Handy–Bessis bounds for a superconducting island with Josephson energy −5 cos φ + 2 cos 2φ − 2.4 cos 3φ

A superconducting island has H = 4n² + V in units of its charging energy e²/2C, with V = −5 cos φ + 2 cos 2φ − 2.4 cos 3φ. The phase φ has period 2π, and n = −i d/dφ counts Cooper pairs, with no cut-off. V has a local minimum of −5.40 at φ = 0; local minima of −2.21 at φ ≈ ±1.74; local maxima of −1.07 at φ ≈ ±1.11; a local maximum of 9.40 at φ = π. Bound the lowest level, E₀.

Bounds, including derived ones, are rounded outwards (lower ones down, upper ones up). Widths come from the printed numbers.

The lowest state has no node, so cₜ = ∫ψ cos tφ dφ are the moments of a positive measure. For a test function h, (H − E)h = R with
  R = −4h″ + (−5 cos φ + 2 cos 2φ − 2.4 cos 3φ − E)h.
At E = E₀, ∫Rψ dφ = 0. Taking h = cos tφ gives
  −1.2cₜ₊₃ + cₜ₊₂ − 2.5cₜ₊₁ + [4t² − E]cₜ − 2.5cₜ₋₁ + cₜ₋₂ − 1.2cₜ₋₃ = 0
With c₀ = 1, in terms of E, c₁ and c₂,
  c₃ = (−5E − 25c₁ + 10c₂)/12
  c₄ = (−150 − 25E + 175c₁ − 60Ec₁ − 172c₂)/72
  c₅ = (−195 + 125E + 709c₁ − 150Ec₁ + 2075c₂ − 180Ec₂)/216
  c₆ = (6708 − 29275E + 900E² − 165875c₁ + 7500Ec₁ + 93050c₂ − 3600Ec₂)/2592
  c₇ = (−1665210 − 412625E + 9000E² + 1132223c₁ − 662700Ec₁ + 10800E²c₁ − 1841480c₂ + 39960Ec₂)/15552

Their Toeplitz matrix must be positive. Where that fails, some h has R > 0, which the integral above forbids at E₀. At E = −2.7,
  h = 15 + 8 cos φ + cos 3φ
  h″ = −8 cos φ − 9 cos 3φ
  R = 19.3 − 12.4 cos φ − 2.1 cos 2φ + 10.7 cos 3φ − 12.1 cos 4φ + cos 5φ − 1.2 cos 6φ
R is positive, with minimum 3.2 at φ = 0. As h > 0 too, the local energy E + R/h exceeds E, and E₀ > −2.7 (Barta).
At E = −1.94,
  h = 20370 + 15240 cos φ + 1000 cos 2φ + 970 cos 3φ + 300 cos 4φ + cos 5φ
  h″ = −15240 cos φ − 4000 cos 2φ − 8730 cos 3φ − 4800 cos 4φ − 25 cos 5φ
  R = 1253.8 + 825.6 cos φ + 165.8 cos 2φ − 95.2 cos 3φ + 66.5 cos 4φ − 878.06 cos 5φ − 866.5 cos 6φ − 359 cos 7φ − 1.2 cos 8φ
R is positive, with minimum 100 at φ ≈ ±1.10. Also h > 0, so E₀ > −1.94.
At E = −0.7,
  h = −20 − 20 cos φ − 2 cos 2φ − cos 3φ
  h″ = 20 cos φ + 8 cos 2φ + 9 cos 3φ
  R = 35.2 − 7.6 cos φ + 3.1 cos 2φ − 3.7 cos 3φ + 24.5 cos 4φ + 1.4 cos 5φ + 1.2 cos 6φ
R is positive, with minimum 6.5 at φ ≈ ±0.738. Here h < 0, so the local energy E + R/h is below E, and E₀ < −0.7.
At E = −1.82,
  h = −13600 − 10200 cos φ − 660 cos 2φ − 650 cos 3φ − 200 cos 4φ − cos 5φ
  h″ = 10200 cos φ + 2640 cos 2φ + 5850 cos 3φ + 3200 cos 4φ + 25 cos 5φ
  R = 868 + 468 cos φ + 205 cos 2φ + 6 cos 3φ + 43.5 cos 4φ + 540.18 cos 5φ + 582.5 cos 6φ + 239 cos 7φ + 1.2 cos 8φ
R is positive, with minimum 72 at φ ≈ ±1.65. Here h < 0, so the local energy E + R/h is below E, and E₀ < −1.82.
The table has the best bounds found as more moments are used, each with an exactly checked h. Diagonalization guides the search for E. The interval's width is relative to the first excitation energy, E₁ − E₀ ≈ 4.72.

moments up to | largest parity block | E₀ | width | seconds
harmonic 4 | 3 | [−3.7, −0.04] | 0.78 | 0.03
harmonic 6 | 4 | [−2.5, −1.0] | 0.32 | 0.03
harmonic 8 | 5 | [−1.920, −1.841] | 0.017 | 0.03
harmonic 10 | 6 | [−1.88061, −1.87960] | 2.1×10⁻⁴ | 0.04
harmonic 12 | 7 | [−1.88018, −1.88003] | 3.2×10⁻⁵ | 0.04
harmonic 14 | 8 | [−1.8801047, −1.8801032] | 3.2×10⁻⁷ | 0.05
harmonic 16 | 9 | [−1.88010397, −1.88010396] | 2.1×10⁻⁹ | 0.06

Perturbation theory about the free island multiplies its lowest state by 1 + h₁ + h₂ + …, with
  h₁ = (150 cos φ − 15 cos 2φ + 8 cos 3φ)/120
  h₂ = (−256200 cos φ + 172500 cos 2φ − 25000 cos 3φ + 16125 cos 4φ − 1248 cos 5φ + 320 cos 6φ)/576000
Its partial sums, of the terms as rounded, compare with the best bounds on E₀ as follows.

order | energy term | sum | (sum − nearer bound)/(E₁ − E₀)
0 and 1 | 0 | 0 | 0.40
2 | −3.33 | −3.3300 | −0.31
3 | 281/192 ≈ 1.4635 | −1.8665 | 0.0029
4 | ≈ 1.4626 | −0.4039 | 0.31
5 | ≈ −2.4728 | −2.8767 | −0.21
6 | ≈ −0.6850 | −3.5617 | −0.36

Let E* be the lowest level for V = −5 cos φ + cos 2φ − 2.4 cos 3φ. With test functions h,
  R = −4h″ + (−5 cos φ + cos 2φ − 2.4 cos 3φ − E)h
  −1.2cₜ₊₃ + 0.5cₜ₊₂ − 2.5cₜ₊₁ + [4t² − E]cₜ − 2.5cₜ₋₁ + 0.5cₜ₋₂ − 1.2cₜ₋₃ = 0
  c₃ = (−5E − 25c₁ + 5c₂)/12
  c₄ = (−300 − 25E + 415c₁ − 120Ec₁ − 419c₂)/144
  c₅ = (−780 + 1375E + 4247c₁ − 600Ec₁ + 19445c₂ − 1440Ec₂)/1728
At E = −2.16,
  h = 652 + 530 cos φ + 80 cos 2φ + 40 cos 3φ + 10 cos 4φ + cos 5φ
  h″ = −530 cos φ − 320 cos 2φ − 360 cos 3φ − 160 cos 4φ − 25 cos 5φ
  R = 75.32 − 18.2 cos φ + 47.6 cos 2φ + 2.1 cos 3φ − 36.9 cos 4φ + 1.16 cos 5φ − 45.5 cos 6φ − 11.5 cos 7φ − 1.2 cos 8φ
R is positive, with minimum 4.9 at φ ≈ ±1.12. Also h > 0, so E* > −2.16.
At E = −2,
  h = −595 − 500 cos φ − 75 cos 2φ − 37 cos 3φ − 10 cos 4φ − cos 5φ
  h″ = 500 cos φ + 300 cos 2φ + 333 cos 3φ + 160 cos 4φ + 25 cos 5φ
  R = 66.9 − 4 cos φ − 6.3 cos 2φ − 16 cos 3φ − 2.5 cos 4φ − 5.5 cos 5φ + 41.9 cos 6φ + 11.5 cos 7φ + 1.2 cos 8φ
R is positive, with minimum 9.4 at φ ≈ ±0.457. Here h < 0, so the local energy E + R/h is below E, and E* < −2.
Moments up to harmonic 16 put E* in [−2.07969843, −2.07969839], and E* − E₀ in [−0.19959447, −0.19959442].